The three lowest ³P° levels of Li⁺, with all forces screened at κ = 0.03

Two electrons move in continuous space around a fixed nucleus of charge 3. In atomic units,
H = p₁²/2 + p₂²/2 − 3exp(−0.03r₁)/r₁ − 3exp(−0.03r₂)/r₂ + exp(−0.03r₁₂)/r₁₂.
The ³P° sector has L = 1, odd parity and antisymmetry in the positions of 1 and 2. Its continuum starts at E∞, the screened 1s energy of Li²⁺. Enclose its lowest levels E₁ ≤ E₂ ≤ E₃, relative to the binding energies Bₖ = E∞ − Eₖ, taking the bound on E₄ from a homotopy.

Bounds and the final ranges are rounded outwards (lower ends down, upper ends up), but Ritz values along the path to the nearest. Gaps, shortfalls and margins come from the printed numbers, unless stated otherwise.

The start. Dropping exp(−0.03r₁₂)/r₁₂ leaves H(0), two electrons in −3exp(−0.03r)/r. Counting nodes in interval arithmetic gives −4.41067057 ≤ E∞ ≤ −4.41067056. Every other orbital lies above −1.1, and twice that exceeds E∞, so below E∞ one electron stays in 1s. Screening raises a level by between 0 and 0.09:
orbital | Coulomb | screened ≥ | Coulomb + 0.09
2p | −1.125000 | −1.037216 | −1.035000
3p | −0.500000 | −0.415382 | −0.410000
4p | −0.281250 | −0.200827 | −0.191250
5p | −0.180000 | −0.104599 | −0.090000
6p | −0.125000 | −0.055281 | −0.035000
7p | −0.091837 | −0.028268 | −0.001837
8p | −0.070313 | −0.013214 | 0.019687
Adding E∞, the lowest ³P° levels of H(0) are at least −5.44789 (1s2p), −4.82606 (1s3p), −4.61150 (1s4p), −4.51527 (1s5p), −4.46596 (1s6p), −4.43894 (1s7p) and −4.42389 (1s8p).

The homotopy. H(t) = H(0) + t exp(−0.03r₁₂)/r₁₂ increases with t, so a lower bound on a level holds for all later t. Each step picks a t at which level j is still under the known bound ρ on level j + 1, and bounds level j by Temple's inequality, Eⱼ ≥ ⟨H⟩ − σ²/(ρ − ⟨H⟩), for a function of 147 terms with variance σ². It starts from H(0)'s level 7, and rounds each bound down:
t | known | ⟨H(t)⟩ | σ² | new
0.545 | E₇ ≥ −4.42389 | −4.424364 | 2.53e-7 | E₆ ≥ −4.4249
1 | E₆ ≥ −4.4249 | −4.425971 | 8.48e-7 | E₅ ≥ −4.42677
1 | E₅ ≥ −4.42677 | −4.445966 | 3.69e-6 | E₄ ≥ −4.44616
So the index falls from 7 to 4, and that level's Ritz value at t = 1 is −4.44607.

The lowest Ritz values along the path, in the homotopy's space of 147 terms:
t | E₁ | E₂ | E₃ | E₄ | E₅
0 | −5.44788 | −4.82605 | −4.61149 | −4.51527 | −4.46595
0.25 | −5.29068 | −4.75788 | −4.57572 | −4.49471 | −4.45367
0.5 | −5.14320 | −4.69507 | −4.54319 | −4.47630 | −4.44290
0.75 | −5.00614 | −4.63777 | −4.51397 | −4.46008 | −4.43367
1 | −4.88039 | −4.58619 | −4.48814 | −4.44607 | −4.42597

Temple and Lehmann. Take the bound on E₄ as ρ = −4.44616. No level lies between E₃ and ρ, so (H − E₃)(H + 4.44616) ≥ 0. Any ψ with ⟨H⟩ < −4.44616 and variance σ² then gives E₃ ≥ ⟨H⟩ − σ²/(−4.44616 − ⟨H⟩). Temple's bound uses the third Rayleigh–Ritz function, and Lehmann's the function that maximizes the right-hand side, among
ψ = [w₂P(Ω) + w₁P(Ω − 2)] exp(−3r₁ − 0.38r₂) + w₂P(Ω − 2) exp(−4.5r₁ − 4.5r₂) − (1 ↔ 2),
where wⱼ = xⱼ + iyⱼ, and each P(n) is any polynomial of degree n in r₁, r₂, r₁₂ (absent for n < 0). The table gives the Ritz upper bound, that function's variance, the two lower bounds, and the gap from Lehmann to Ritz.
Ω | terms | Ritz | σ² | Temple | Lehmann | gap/B₃ | seconds
1 | 4 | −0.108 | 6.99 | – | – | – | 0.04
2 | 12 | −4.475 | 0.00377 | −4.61 | −4.502 | 0.35 | 0.1
3 | 28 | −4.4843 | 0.00752 | −4.69 | −4.4900 | 0.074 | 0.3
4 | 55 | −4.4873 | 0.00449 | −4.60 | −4.4885 | 0.015 | 0.5
5 | 96 | −4.48803 | 0.00121 | −4.517 | −4.48842 | 0.0050 | 1
6 | 154 | −4.48812 | 2.39e-4 | −4.4939 | −4.48832 | 0.0026 | 3
Up to Ω = 1 the Ritz value exceeds −4.44616, so no lower bound is given. Interval arithmetic certifies −4.48832 ≤ E₃ ≤ −4.48812, and the upper bound gives the scale B₃ ≈ 0.07745.

A certificate of 10 terms:
ψ = (1 − 0.917r₂ − 0.00273r₁₂ + 0.22r₂² + 0.00119r₂r₁₂ − 0.0143r₂³ − 0.0000975r₂²r₁₂) w₂ exp(−3r₁ − 0.38r₂) + (−1.53r₂ − 0.7r₁ + 0.776r₁₂) w₂ exp(−4.5r₁ − 4.5r₂) − (1 ↔ 2)
has ⟨H⟩ ≈ −4.46170 and σ² ≈ 4.40e-4. Subtracting 4.40e-4/0.01554 gives E₃ ≥ −4.4901, which is 0.026 B₃ short of the upper bound. Refitting without each term in turn, with unrounded coefficients, multiplies the shortfall by 1.5, 2.1, 1.0, 3.3, 1.0, 5.7, 1.0, 1.1, 1.0, 1.1.

Uncertified moments of three trial functions for E₃, where a cusp is the mean logarithmic slope of ψ at contact:
function | Ritz, Ω = 2 | Lehmann, Ω = 2 | Ritz, Ω = 6
⟨r₁⟩ = ⟨r₂⟩ | 8.018 | 7.881 | 6.002
⟨r₁₂⟩ | 15.55 | 15.27 | 11.52
⟨1/r₁₂⟩ | 0.07785 | 0.07220 | 0.1218
cusp in r₁ (Kato's value: −3) | −3.001 | −3.000 | −3.000

Level 2. The lower bound on E₃, rounded down, now serves as ρ = −4.4884, with
ψ = [w₂P(Ω) + w₁P(Ω − 2)] exp(−3r₁ − 1.1r₂) + w₂P(Ω − 2) exp(−4.5r₁ − 4.5r₂) − (1 ↔ 2).
Ω | terms | Ritz | σ² | Temple | Lehmann | gap/B₂ | seconds
1 | 4 | −4.42 | 0.145 | – | – | – | 0.05
2 | 12 | −4.5588 | 0.0628 | −5.46 | −4.77 | 1.2 | 0.2
3 | 28 | −4.5818 | 0.0159 | −4.76 | −4.595 | 0.075 | 0.4
4 | 55 | −4.5855 | 0.00359 | −4.623 | −4.5873 | 0.010 | 0.5
5 | 96 | −4.58612 | 5.64e-4 | −4.5919 | −4.58628 | 9.1e-4 | 1
6 | 154 | −4.586185 | 6.87e-5 | −4.58689 | −4.586201 | 9.1e-5 | 3
Up to Ω = 1 the Ritz value exceeds −4.4884, so no lower bound is given. At Ω = 2, by the unrounded values, Lehmann gives up about 0.0046 in ⟨H⟩ to cut σ² from 0.0628 to 0.0142. So −4.586201 ≤ E₂ ≤ −4.586185, and the upper bound gives the scale B₂ ≈ 0.1755.

A certificate of 9 terms:
ψ = (1 − 0.4r₂ + 0.1r₁₂ + 0.17r₂² − 0.025r₁r₂ + 0.027r₁r₁₂ − 0.018r₁₂² − 0.064r₂³ − 0.00051r₁r₂r₁₂) w₂ exp(−3r₁ − 1.1r₂) − (1 ↔ 2)
has ⟨H⟩ ≈ −4.5787 and σ² ≈ 0.00304. Subtracting 0.00304/0.0903 gives E₂ ≥ −4.613, which is 0.15 B₂ short of the upper bound. Refitted without each term in turn, the shortfall grows by factors of 6.7, 3.1, 2.5, 2.1, 1.1, 1.2, 2.2, 9.7, 1.0.

Where the slack in E₂ is. By quadrature, each range of the larger distance holds these shares of the Ritz function's probability and variance:
max(r₁, r₂) | probability at Ω = 5 | σ² at Ω = 2 | σ² at Ω = 5
below 0.2 | < 0.1% | 11.3% | 40.5%
0.2 to 1 | 2.0% | 62.2% | 32.6%
1 to 6 | 46.6% | 22.6% | 18.5%
6 to 20 | 51.4% | 3.9% | 8.4%
above 20 | < 0.1% | < 0.1% | < 0.1%

Level 1. The lower bound on E₂, rounded down, now serves as ρ = −4.587, with
ψ = [w₂P(Ω) + w₁P(Ω − 2)] exp(−3r₁ − 1.7r₂) + w₂P(Ω − 2) exp(−4.5r₁ − 4.5r₂) − (1 ↔ 2).
Ω | terms | Ritz | σ² | Temple | Lehmann | gap/B₁ | seconds
0 | 1 | −4.71 | 0.285 | −7.1 | −7.1 | 5.1 | 0.04
1 | 4 | −4.85 | 0.0683 | −5.11 | −4.98 | 0.28 | 0.06
2 | 12 | −4.8773 | 0.0199 | −4.946 | −4.8850 | 0.016 | 0.3
3 | 28 | −4.88011 | 0.00304 | −4.891 | −4.88095 | 0.0018 | 0.5
4 | 55 | −4.880375 | 2.75e-4 | −4.88132 | −4.880463 | 1.9e-4 | 1
5 | 96 | −4.8803933 | 2.52e-5 | −4.880480 | −4.880405 | 2.5e-5 | 2
6 | 154 | −4.8803944 | 1.704e-6 | −4.8804003 | −4.8803958 | 3.0e-6 | 4
At Ω = 2, by the unrounded values, Lehmann gives up about 0.0039 in ⟨H⟩ to cut σ² from 0.0199 to 0.00330. So −4.8803958 ≤ E₁ ≤ −4.8803944, and the upper bound gives the scale B₁ ≈ 0.4697.

A certificate of 8 terms:
ψ = (1 + 0.44r₂ + 0.21r₁₂ − 0.13r₁r₂ + 0.13r₁r₁₂ − 0.03r₁₂² + 0.12r₂³) w₂ exp(−3r₁ − 1.7r₂) + (0.011r₁₂) w₁ exp(−3r₁ − 1.7r₂) − (1 ↔ 2)
has ⟨H⟩ ≈ −4.87952 and σ² ≈ 0.00154. Subtracting 0.00154/0.29252 gives E₁ ≥ −4.8848, which is 0.0094 B₁ short of the upper bound. Refitted without each term in turn, the shortfall grows by factors of 48, 12, 5.7, 2.5, 2.5, 1.9, 19, 1.1.

What mattered for E₁. With the space at Ω = 5 restricted in one way at a time, the unrounded bounds lie this far from the unrounded Ritz value at Ω = 6, in units of B₁:
restriction | terms | Ritz above | Lehmann below
full space | 96 | 2.3e-6 | 2.2e-5
without exp(−4.5r₁ − 4.5r₂) | 76 | 9.2e-6 | 8.0e-5
no r₁₂ in P | 41 | 0.0030 | 0.059
even powers of r₁₂ in P | 60 | 1.9e-4 | 0.019
P linear in r₁₂ | 68 | 3.1e-5 | 0.0021
P quadratic in r₁₂ | 84 | 3.0e-6 | 1.1e-4
only the factor w₂ | 76 | 3.2e-6 | 3.0e-5

What the starting level buys:
start at t = 0 | steps in t | E₄ ≥ | margin over E₃'s upper bound, in B₃
E₄ ≥ −4.51527 | none | −4.51527 | too low
E₅ ≥ −4.46596 | 0.64 | −4.46813 | 0.26
E₆ ≥ −4.43894 | 0.58, 1 | −4.44639 | 0.54
E₇ ≥ −4.42389 | 0.545, 1, 1 | −4.44616 | 0.54

What follows. One unit of energy is about 27.211 eV, and the approximate values come from the lower ends. The last 2 columns show how far each lower bound falls short of the best upper one, divided by that level's scale.
k | Bₖ | ≈ Bₖ in eV | H(0) | Lehmann
1 | 0.4697238 to 0.4697253 | 12.8 | 1.2 | 3.0e-6
2 | 0.175514 to 0.175531 | 4.78 | 1.4 | 9.1e-5
3 | 0.07744 to 0.07765 | 2.11 | 1.6 | 0.0026
The fourth ³P° level is bound by at most 0.036.